An off-centre donor in a parabolic dot and a magnetic field

The confinement has ω_x = 2, ω_y = 2 and ω_z = 2, and B = 1 lies along z. In effective atomic units and without spin, H = ½(p + A)² + 2x² + 2y² + 2(z − 1)² − 1/r, with A = (−½y, ½x, 0). Enclose E, the lowest level with L_z = m = −1, in the 3D continuum.

Bounds, including intermediate ones, are rounded outwards (lower ones down, upper ones up), and each ε up to which W ≥ 0 is proved is rounded down. Gaps and percentages come from the printed numbers.

In this sector H = H₀ − 1/r with H₀ = ½p² + 2.125ρ² + 2z² − 4z + 1.5, where ρ² = x² + y². Its transverse frequency is 2.0616. Its spectrum in the sector starts at E₀ = 2·2.0616 + 0.5·2 − 0.5 ≈ 4.623.

Dropping the harmonic terms leaves the Coulomb level n = 2, so E ≥ −1/8 − 0.5. By the diamagnetic inequality, 0.205(p + A)² − 1/r ≥ −0.5/0.41. The rest of H is at least 3.6017, so E ≥ 2.3821. The tangent 2.125ρ² ≥ 1.996 − 0.46875/ρ² turns |m| = 1 into 0.25 and n into 1.25, so dropping the well in z, E ≥ 1.1760. Giving 0.1p² to the attraction puts its level n = 2 at −0.125/0.2. Then H₀ − 0.1p² starts at 5.1231·√0.8 − 0.5 ≥ 4.0822. Together, E ≥ 3.4572. From above, the trial function r e^(−λr) with nℓ = 2p has ⟨H⟩ = 0.5λ² − 0.5λ + 1.5 + 15.75/λ², and λ = 2.5 gives E ≤ 5.895.

To prove E ≥ ε, show that H − ε has no negative eigenvalue. For a share t of the kinetic energy, write H − ε = [t(p² + λ²)/2 − 1/r] + W. The bracket is diagonal in the Sturmians, which are Coulomb functions with the common exponent λ and ⟨1/r⟩ = 1. Its entries are tλn − 1, with n = radial nodes + ℓ + 1, so only the first few are negative. If W ≥ 0, then W ≥ WP(PWP)⁻¹PW for any projector P (Aronszajn), and with P on a few Sturmians that leaves a finite matrix. For one function φ, with w = ⟨s, Wφ⟩ on each Sturmian s, the determinant changes sign, so that one negative eigenvalue is lifted, if ⟨φ, Wφ⟩ + Σw²/(tλn − 1) < 0. Sturmians left out of a table have w = 0.

Take t = 0.13, λ = 3 and ε = 3.69. Then H₀ − 0.065p² starts at 5.1231·√0.87 − 0.5 ≥ 4.2785. That is at least ε + tλ²/2 = 4.275, so W ≥ 0. For the single Sturmian φ with nℓ = 2p,
  Wφ = [5.22/r − 6.69 + 2.125ρ² + 2z² − 4z]φ.
The table has each operator's element between s and φ at λ = 1. By scaling, w is their sum with the weights −6.69/3 = −2.23, 2.125/3³ ≈ 0.078704, 2/3³ ≈ 0.074074 and −4/3² ≈ −0.44444, plus 5.22 for s = φ.
s (nℓ) | overlap | ρ² | z² | z | w | tλn − 1 | w²/(tλn − 1)
2p | 2 | 12 | 3 | 0 | 1.927 | −0.22 | −16.88
3p | −1 | −18 | −9/2 | 0 | 0.4800 | 0.17 | 1.355
3d | 0 | 0 | 0 | 3 | −1.333 | 0.17 | 10.45
4p | 0 | 18√10/5 | 9√10/10 | 0 | 1.107 | 0.56 | 2.188
4d | 0 | 0 | 0 | −√6/2 | 0.5443 | 0.56 | 0.5290
4f | 0 | −8√15/5 | 8√15/5 | 0 | −0.02869 | 0.56 | 0.0015
5p | 0 | −6√5/5 | −3√5/10 | 0 | −0.2609 | 0.95 | 0.07165
5f | 0 | 2√30/5 | −2√30/5 | 0 | 0.01014 | 0.95 | 1.1e-4
The last column and ⟨φ, Wφ⟩ = 1.927 add up to −0.36 < 0. That lifts the bracket's only negative entry, so E ≥ 3.69.

Now P takes all Sturmians with n ≤ N. The upper bound is Rayleigh–Ritz's in the same shells, with its own λ, and both are checked in interval arithmetic.
N | functions | λ | t | lower | upper | gap/binding | seconds, given λ
2 | 1 | 3 | 0.13 | 3.69 | 5.9 | 2.7 | 0.03
3 | 3 | 3.5 | 0.099 | 3.754 | 4.62 | 1.1 | 0.01
4 | 6 | 4 | 0.0785 | 3.788 | 4.13 | 0.42 | 0.02
6 | 15 | 4 | 0.0764 | 3.8117 | 3.854 | 0.052 | 0.02
8 | 28 | 4 | 0.07616 | 3.81480 | 3.8187 | 0.0048 | 0.03
11 | 55 | 5 | 0.05352 | 3.815126 | 3.815211 | 1.1e-4 | 0.06
15 | 105 | 6 | 0.03924 | 3.8151461 | 3.81515250 | 7.9e-6 | 0.1
21 | 210 | 6 | 0.039 | 3.8151522628 | 3.8151522656 | 3.5e-9 | 0.09
With E₀ ≈ 4.62310562562, the binding energy obeys 0.8079533600 ≤ E₀ − E ≤ 0.8079533629, and relative gaps use its lower end. The earlier lower bounds fall short of the best upper one by 550% (free atom), 177% (diamagnetic inequality), 327% (tangent), 44% (shared kinetic energy) and 15% (one-function projection).

Keeping only the lowest angular momenta, at N = 11 and the same λ, with t searched afresh:
max ℓ | its weight in ψ at N = 21 (uncertified) | lower | upper
1 | 0.4658 | 3.58 | 5.6
2 | 0.3708 | 3.765 | 4.37
3 | 0.1294 | 3.808 | 3.97
4 | 0.0286 | 3.8144 | 3.849
5 | 0.0047 | 3.81504 | 3.8209

At N = 11 and λ = 5, a small t leaves more Sturmians with tλn < 1, and a large t makes W ≥ 0 fail sooner:
t | 1/(tλ) | W ≥ 0 is proved up to ε = | lower
0.005 | 40.0 | 4.5477 | none found
0.01 | 20.0 | 4.4724 | none found
0.03 | 6.67 | 4.1706 | 3.8114
0.05352 | 3.74 | 3.815126 | 3.815126
0.1 | 2.00 | 3.1102 | 3.109

The best Ritz function's moments (uncertified), with the first trial's in brackets, are ⟨1/r⟩ ≈ 0.843 (1.25), ⟨ρ²⟩ ≈ 0.917 (0.960), ⟨z²⟩ ≈ 1.04 (0.240) and ⟨z⟩ ≈ 0.889 (0).

Other levels, bounded the same way:
sector | level | lower | upper | level − E ≥ | ≤
m = 0 | 1 | 1.97068 | 1.97070 | −1.84448 | −1.84445
m = −2 | 1 | 5.49400 | 5.49405 | 1.67884 | 1.67890
m = −3 | 1 | 7.12919 | 7.12923 | 3.31403 | 3.31408

The sector's lowest level of H + gz is concave in g, and its slope is the mean ⟨z⟩. So the chords between lower bounds at ±g and E ≤ 3.8151522656 enclose that mean.
g | lower at g | lower at −g | mean ≥ | ≤
1 | 4.5787715003 | 2.7959465315 | 0.76 | 1.02
0.1 | 3.9027890936 | 3.7249525966 | 0.876 | 0.902
0.01 | 3.8240310478 | 3.8062478488 | 0.8878 | 0.8905